Temple's bound for Li₅H₄¹⁸⁺ as a centred tetrahedron with a larger concentric tetrahedron

Nucleus 1 (charge 3) is at the origin; nuclei 2–5 (charge 3) are 0.48 from the origin along (1,1,1), (1,−1,−1), (−1,1,−1) and (−1,−1,1); nuclei 6–9 (charge 1) are 0.96 from the origin along (1,1,1), (1,−1,−1), (−1,1,−1) and (−1,−1,1). They are held fixed. An electron in ℝ³, at distances r₁, …, r₉ from them, has H = −½Δ − 3/r₁ − … − 3/r₅ − 1/r₆ − 1/r₇ − 1/r₈ − 1/r₉ in atomic units. We enclose its ground energy E from a trial function's mean ⟨H⟩ and variance σ².

Bounds are rounded outwards (lower ones down, upper ones up), and gaps come from the printed numbers. Each basis's ⟨H⟩ and Eckart's numerator are rounded up, and ρ and Eckart's denominator down.

The point group Td makes the sites within {2–5} and {6–9} equivalent. The distances, which the sums use unrounded, are
site | to 1 | to 2–5 | to 6–9 | others' charge/distance, summed | ⟨H⟩ in its 1s orbital
1 | – | 0.48 (×4) | 0.96 (×4) | 29.2 | −30.2
2 | 0.48 | 0.784 (×3) | 0.48, 1.21 (×3) | 22.3 | −25.3
6 | 0.96 | 0.48, 1.21 (×3) | 1.57 (×3) | 18.7 | −13.1

The ground state has no node, so the group leaves it unchanged, and all trial functions below are invariant too. If ρ is at most the next level of that symmetry, then ⟨(H−E)(H−ρ)⟩ ≥ 0, so E ≥ ⟨H⟩ − σ²/(ρ − ⟨H⟩) once ⟨H⟩ < ρ. Birman–Schwinger with N Sturmian shells on each of the 9 sites and a bounded tail certifies these floors under the first three such levels:
N | lowest | second | third | time
2 | −39.2 | −33.0 | −25.7 | 50 ms
4 | −33.2 | −20.2 | −14.6 | 40 ms
6 | −32.6 | −18.9 | −12.3 | 40 ms
8 | −32.6 | −18.7 | −11.9 | 60 ms
12 | −32.5 | −18.6 | −11.7 | 0.3 s
20 | −32.46 | −18.55 | −11.65 | 6.6 s
So take ρ = −18.6.

As a first trial function u, add up
6e^(−1.5r₁²) + 10e^(−8r₁²) + 4e^(−50r₁²);
−e^(−1.5rᵢ²) + 2e^(−8rᵢ²) + 2e^(−50rᵢ²) for i = 2–5.
With T = −½Δ and V = T − H, normalized u has ⟨T⟩ = 6.4, ⟨V⟩ = 38.5, ‖Tu‖² = 123.6, 2⟨Tu,Vu⟩ = 693.2 and ⟨V²⟩ = 1636.6. So ⟨H⟩ is in [−32.1, −32.0] and σ² = ‖Hu‖² − ⟨H⟩² ≈ 123.6 − 693.2 + 1636.6 − 1030.2, from unrounded integrals, is at most 36.9, which gives E ≥ −32.1 − 36.9/13.4 ≥ −34.9.

Now give each site Gaussians with exponents 0.4×2.5ʲ, j = 0–31 for s, 1–10 for p, 1–6 for d and 2–4 for f, and keep their combinations of that symmetry; the interval integrals take 22 s. Temple uses the Ritz vector, and Lehmann's bound is Temple's maximized over the basis, which grows in j or in angular momentum, whichever gives the smaller σ². The split is the percentage of σ² within 0.03 of a site, from 0.03 to 0.3, and beyond 0.3 (uncertified).
basis | size | ⟨H⟩ | σ² ≤ | split | Temple | Lehmann | its gap/(−E)
s, j≤3 | 12 | −31.95 | 62.7 | 40/53/7 | −36.7 | −35.4 | 11%
s, j≤6 | 21 | −32.42 | 30.0 | 84/15/1 | −34.6 | −34.0 | 4.9%
s, j≤10 | 33 | −32.433 | 6.62 | 80/17/3 | −32.92 | −32.78 | 1.1%
s, j≤15 | 48 | −32.4338 | 1.88 | 31/57/12 | −32.570 | −32.512 | 0.24%
sp, j≤15 | 68 | −32.4465 | 0.742 | 78/19/3 | −32.501 | −32.491 | 0.14%
sp, j≤20 | 83 | −32.4465 | 0.236 | 32/60/8 | −32.464 | −32.459 | 0.039%
spd, j≤20 | 95 | −32.44749 | 0.0697 | 83/12/5 | −32.4526 | −32.4522 | 0.015%
spd, j≤25 | 110 | −32.44749 | 0.0205 | 40/43/17 | −32.4490 | −32.4487 | 0.0037%
spdf, j≤25 | 125 | −32.447541 | 0.00873 | 68/23/9 | −32.44818 | −32.44814 | 0.0018%
spdf, j≤31 | 143 | −32.447541 | 0.00337 | 17/59/24 | −32.44779 | −32.44776 | 0.00067%
In the last row Temple's bound is 0.00337/13.8 ≈ 0.00024 under ⟨H⟩, and beats the Sturmian floor −32.46.

Raising the top exponent from 98 to 3815 divides σ² by 4.5 and lifts Temple's bound by 1.7, while the unrounded ⟨H⟩ moves by 0.01. A missing cusp costs variance in proportion to (charge × ψ)² at the site. The best ψ has |ψ| = 3.7 at {1}, |ψ| = 1.4 at {2–5} and |ψ| = 0.089 at {6–9}, which, counting every site, predicts shares of 64%, 36% and <1%; within 0.03 of the sites, the row s, j≤6 has 65%, 35% and <1%. In the row s, j≤15, Lehmann's vector cuts Temple's error, measured from −32.447541, 1.9-fold although only 79% of it is the wanted state; 21% is the last row's second Ritz state, at −18.5.

Leaving out some of the 143 functions moves the two unrounded bounds as follows:
left out | ⟨H⟩ rises by | Lehmann falls by
j>10 | 5.3×10⁻⁵ | 0.31
exponents up to 1 | 1.1×10⁻⁶ | 1.7×10⁻⁶
p | 0.0027 | 0.019
d | 0.00013 | 0.0015
f | 4.6×10⁻⁵ | 0.00050
those on {1} | 0.17 | 0.085
those on {2–5} | 0.15 | 0.36
those on {6–9} | 0.00010 | 0.00083

The second level's floor from N = 2, −33.0, is under E itself and can't serve as ρ. With ρ = −20.2 from N = 4, Temple's last gap would be 0.00028 in place of 0.00024. Ignoring symmetry, ρ couldn't exceed the first excited level, about −23.66 (uncertified), which would widen the gap at least 1.5-fold. Lehmann's method with two levels under ρ = −11.7 gives E ≥ −32.44769. Its floor for the second level of this symmetry, with the second Ritz value, puts that level in [−18.53746, −18.53699], which is [13.91008, 13.91070] above E. By Eckart's inequality, at most (⟨H⟩ − E)/(ρ − E) ≤ 0.00015/13.8 ≤ 1.1×10⁻⁵ of the last Ritz vector's squared norm lies outside the true state. Altogether −32.44769 ≤ E ≤ −32.447541.